Delsarte–Yudin and Cohn–Woo three-point bounds for 95 particles on the sphere S¹⁴ with the Yukawa repulsion exp(−2r)/r

N = 95 classical particles lie on the unit sphere in ℝ¹⁵, and r is the chord between two. The energy E sums exp(−2r)/r over all 4465 pairs, and E₀ is its minimum.

Bounds are rounded outwards (lower ones down, upper ones up). The percentages that pairs and triples leave or close come from the printed bounds.

Write exp(−2r)/r as f(t), with t = x·y = 1 − r²/2. The zonal polynomials of S¹⁴ are P₁ = t, P₂ = (15t² − 1)/14, P₃ = (17t³ − 3t)/14, P₄ = (323t⁴ − 102t² + 3)/224, … By the addition theorem, each structure factor S_k = 1 + (2/95) Σ_pairs P_k(t) is a sum of squares. For h = Σ c_k P_k,
E = 4512.5 c₀ − 47.5 h(1) + Σ_pairs (f − h) + 47.5 Σ_(k≥1) c_k S_k,
so E₀ ≥ 4512.5 c₀ − 47.5 h(1) if h ≤ f and c₁, c₂, … ≥ 0.

Where should h touch f? The uniform moments are ⟨t^j⟩ = 0, 1/15, 0, 1/85, … If S₁ to S_m vanished, a particle's 94 partners would have Σ t^j = 95⟨t^j⟩ − 1 = −1, 16/3, −1, 2/17, … up to j = m. Rule m, the Gauss or Radau quadrature for these sums, puts w partners at each root t of a polynomial. As f's derivatives are nonnegative, its Hermite interpolant there is an h ≤ f. Each has c_k ≥ 0, and proves E₀ ≥ 47.5 Σ w f. The last column is the rule's own 1 + Σ w P_(m+1)(t), which no real configuration can make negative. All entries are calculated from the unrounded t and w.
m | polynomial | t (w) | f(t) | lower bound | S_(m+1)
1 | 94t + 1 | −0.011 (94) | 0.04095 | 182.8 | −5.7
2 | (t + 1)(279t − 13) | −1 (5.14), 0.047 (88.86) | 0.009158, 0.04575 | 195.3 | −5.0
3 | 237t² + 42t − 13 | −0.339 (32.37), 0.162 (61.63) | 0.02316, 0.05797 | 205.312 | 0.51
At m = 4 the rule needs w = −0.68 at t = −1. Rule 3 has S₅ = 1.5, S₆ = 1.2, S₇ = 0.78, S₈ = 0.94, S₉ = 1.1, and nothing negative up to k = 16, so by duality those degrees add nothing.

For an explicit h of degree 3, round the nodes to −0.35, −0.35, 0.15, 0.15 (doubled where h is tangent). Calculated unrounded and shown to 6 decimals, f's divided differences are
order 0: 0.022755, 0.022755, 0.056529, 0.056529
order 1: 0.036125, 0.067548, 0.119965
order 2: 0.062847, 0.104833
order 3: 0.083971
h = 0.022755 + 0.036125(t + 0.35) + 0.062847(t + 0.35)² + 0.083971(t + 0.35)²(t − 0.15)
= 0.041555 + 0.081587t + 0.109031t² + 0.083971t³
= 0.048823 + 0.096406 P₁ + 0.101762 P₂ + 0.069152 P₃.
Here f − h = (t + 0.35)²(t − 0.15)² f⁽⁴⁾(ξ)/24 ≥ 0, h(1) = 0.31614 and E₀ ≥ 205.29.

Could real particles follow rule 3? Call its shells A, B. The polynomials ℓ_a = Σ ℓ_ak P_k that are 1 on shell a and 0 on the others are 0.3231 − 1.9967 P₁, 0.6769 + 1.9967 P₁. Sums of their products would be uniform averages, so a pair in shell c, at t, would carry 95 Σ ℓ_ak ℓ_bk P_k(t)/n_k − ℓ_a(1)δ_bc − ℓ_b(1)δ_ac triangles with the other sides a and b, where n_k = 1, 15 counts harmonics. The table uses the unrounded t and ℓ.
ab on c | Gram determinant | count
AA on A | 0.577 | 4.703
AB on A | 0.781 | 26.663
BB on A | 0.815 | 34.971
AA on B | 0.781 | 14.001
AB on B | 0.815 | 18.364
BB on B | 0.93 | 42.27
The counts aren't all integers. About one particle, each of its B partners would see others at azimuthal cosines −0.375 (×18.364), 0.139 (×42.27), so (from the unrounded values) their structure factors on S¹³ would start 0, 0, 0.18, 0.82, 1.46, 1.06.

For three distinct particles x, y, z let u = x·y, v = x·z, p = y·z − uv and q = (1 − u²)(1 − v²). The zonal polynomials of the azimuths about x become Q₀ = 1, Q₁ = p, Q₂ = (14p² − q)/13, Q₃ = (16p³ − 3pq)/13, Q₄ = (96p⁴ − 32p²q + q²)/65, Q₅ = (24p⁵ − 12p³q + pq²)/13, … Averaged over triples, M_k[i, j] = 93⟨u^i v^j Q_k⟩ + ⟨u^(i+j) (1 − u²)^k⟩ is positive semidefinite, by the same addition theorem, and the Gram determinant requires q ≥ p². A semidefinite program adds this up to total degree D, and interval arithmetic verifies its bound.
D | moments | nearest shells t (w) with w > 0.06, uncertified | lower bound | seconds
6 | 22 | −0.34 (32.4), 0.16 (61.6) | no gain | 0.1
8 | 40 | −0.34 (32.4), 0.16 (61.6) | no gain | 0.4
10 | 66 | −0.34 (32.4), 0.16 (61.6) | no gain | 0.8
12 | 101 | −0.34 (32.4), 0.16 (61.6) | no gain | 2.0

The best of 259 numerical descents has, numerically, 95 inequivalent sites, with t from −0.542 to 0.308. Its verified energy gives 205.312 ≤ E₀ ≤ 205.873. Random positions average 225.31, so the correlation energy (the amount that the upper bound saves) is 19.44. Pairs alone leave 2.9% of the correlation energy. Triples close 0% of that at D = 6, 0% at D = 8, 0% at D = 10 and 0% at D = 12, leaving 2.9%.